60 bosons on Haldane's sphere at 2l = 19 with gate-screened repulsion

N = 60 bosons share the 20 orbitals of one Landau level on a sphere, a finite shell with l = 19/2. That is one flux quantum above the value 2l = (1/3) N − 2 of the Read–Rezayi ν = 3 state. With n_m the number of pairs of angular momentum 2l − m (m even), and Haldane's pseudopotentials V_m as coefficients,
H = 0.8311 n₀ + 0.2623 n₂ + 0.1751 n₄ + 0.1366 n₆ + 0.115 n₈ + 0.1014 n₁₀ + 0.0925 n₁₂ + 0.0866 n₁₄ + 0.083 n₁₆ + 0.0811 n₁₈.
These are the rounded values for 1/r − 1/√(r² + 100) (in units of e²/εℓ) in the n = 0 Landau level, with r the chord in magnetic lengths ℓ and radius √(19/2). There is no neutralizing background. Bound the ground-state energy E.

Bounds are rounded outwards (lower ones down, upper ones up), and the certificate's constant down. Gaps come from the printed numbers.

The 10 numbers n_m ≥ 0 sum to 1770. Spread evenly over the pair states they give 492.61, the mean energy of all 8.8×10¹⁷ states. The occupations 7 0 0 0 0 20 0 0 0 0 0 0 21 0 0 0 0 0 12 0 of the L_z orbitals give E ≤ 413.16. An unrestricted condensate (0.2 s) gives E ≤ 418.53. Gaps to the best upper bound are given as shares of the 79.45 gained below that mean.

Minimizing ⟨H⟩ over mean n_m, under conditions that every state obeys, bounds E from below. The rank-k density multipole has the square G_k = 60 + 2 Σ R_k(m) n_m ≥ 0, where the 6j symbol in R_k(m) = 20(−1)^m{19/2 19/2 19−m; 19/2 19/2 k} makes it a polynomial in x = (19 − m)(20 − m)/199.5 − 1: R₁ = x, R₂ = (399 x² + 2 x − 133)/264.
With G₁ alone, the minimum 258.37 has n₄ ≈ 430.86 and n₆ ≈ 1339.14, where R₁ ≈ 0.203, −0.088 and G₁ = 0. Dually, with rounded multipliers, every V_m ≥ 0.1482 + 0.1324 R₁, and Σ R_k n_m ≥ −30, so E ≥ 1770·0.1482 − 30·0.1324 ≥ 258.34.
With G₁ and G₂ alone, the minimum 302.40 has n₂ ≈ 378.82, n₄ ≈ 959.78 and n₁₈ ≈ 431.40, where R₂ ≈ −0.069, −0.440, 0.970 and G₁ = G₂ = 0. Dually, again with rounded multipliers, every V_m ≥ 0.1751 + 0.1736 R₁ + 0.0802 R₂, so E ≥ 1770·0.1751 − 30·0.2538 ≥ 302.31.
With G₁, …, G₃ alone, the minimum 335.25 has n₀ ≈ 25.24, n₂ ≈ 863.42, n₁₀ ≈ 705.20 and n₁₂ ≈ 176.14, where R₃ ≈ 0.547, −0.425, 0.418, 0.159 and G₁ = G₂ = G₃ = 0.
With G₁, …, G₄ alone, the minimum 378.64 has n₀ ≈ 125.49, n₂ ≈ 627.04, n₈ ≈ 770.87, n₁₀ ≈ 60.46 and n₁₈ ≈ 186.13, where R₄ ≈ 0.365, −0.383, 0.024, −0.354, 0.900 and G₁ = G₂ = G₃ = G₄ = 0.
Each row gives the bound, and the multipole that its minimum violates most, both from unrounded n_m.
conditions | E ≥ | gap | worst multipole | time
G_k, k ≤ 1 | 258.37 | 195% | G₂ = −1639 | <1 ms
G_k, k ≤ 2 | 302.40 | 139% | G₃ = −1649 | <1 ms
G_k, k ≤ 3 | 335.25 | 98% | G₄ = −1226 | <1 ms
G_k, k ≤ 4 | 378.64 | 43% | G₅ = −843 | 1 ms
G_k, k ≤ 5 | 390.65 | 28% | G₆ = −130 | 2 ms
G_k, k ≤ 6 | 391.19 | 28% | all ≥ 0 | 2 ms
Onsager's choice, subtracting the potential's own multipole expansion, gives 382.54 (gap 39%).

A rounded certificate for the full linear program subtracts
0.1481 G₁ + 0.1249 G₂ + 0.0884 G₃ + 0.0496 G₄ + 0.0196 G₅ + 0.0041 G₆
from H, leaving the constant −26.082000 and pair energies ≥ 0.235669. So E ≥ 1770·0.235669 − 26.082000 ≥ 391.05. The best trial state's excess of 22.11 over that sits, by unrounded values, in G₁ (27%), G₂ (26%), G₃ (20%), G₄ (14%), G₅ (6%) and n₄ (5%), with the other 2% in smaller terms. The unrounded certificate, which isn't printed, proves the stronger 391.19.

In all, 391.19 ≤ E ≤ 413.16, with the lower bound from the unrounded certificate.

The mean n_m at each optimum, and the structure factor from all the unrounded n_m (uncertified):
m | x | spread evenly | linear program | best trial
0 | 0.90 | 328.71 | 157.94 | 197.84
2 | 0.53 | 295.00 | 509.07 | 430.31
4 | 0.20 | 261.29 | 0 | 137.96
6 | −0.09 | 227.57 | 493.84 | 317.90
8 | −0.34 | 193.86 | 167.39 | 248.88
10 | −0.55 | 160.14 | 0 | 92.98
12 | −0.72 | 126.43 | 295.22 | 119.80
14 | −0.85 | 92.71 | 90.55 | 148.15
16 | −0.94 | 59.00 | 0 | 73.79
18 | −0.99 | 25.29 | 55.98 | 2.40
G_k/60 for k = 1, …, 12, linear program: 0, 0, 0, 0, 0, 0, 9.13, 14.47, 0.39, 2.08, 1.06, 1.53.
Best trial: 0.66, 0.78, 0.81, 1.07, 1.07, 1.62, 9.26, 5.67, 4.40, 3.16, 2.54, 2.77.

Adding ⟨H⟩ ≤ 413.16 and extremizing each quantity proves that every ground state has 157.94 ≤ ⟨n₀⟩ ≤ 217.49, 197.39 ≤ ⟨n₂⟩ ≤ 541.12, ⟨G₇⟩ ≤ 895.24 and G₁ ≤ 148.4. As L(L + 1) = 99.75 G₁, its angular momentum is L ≤ 121, out of a possible 570.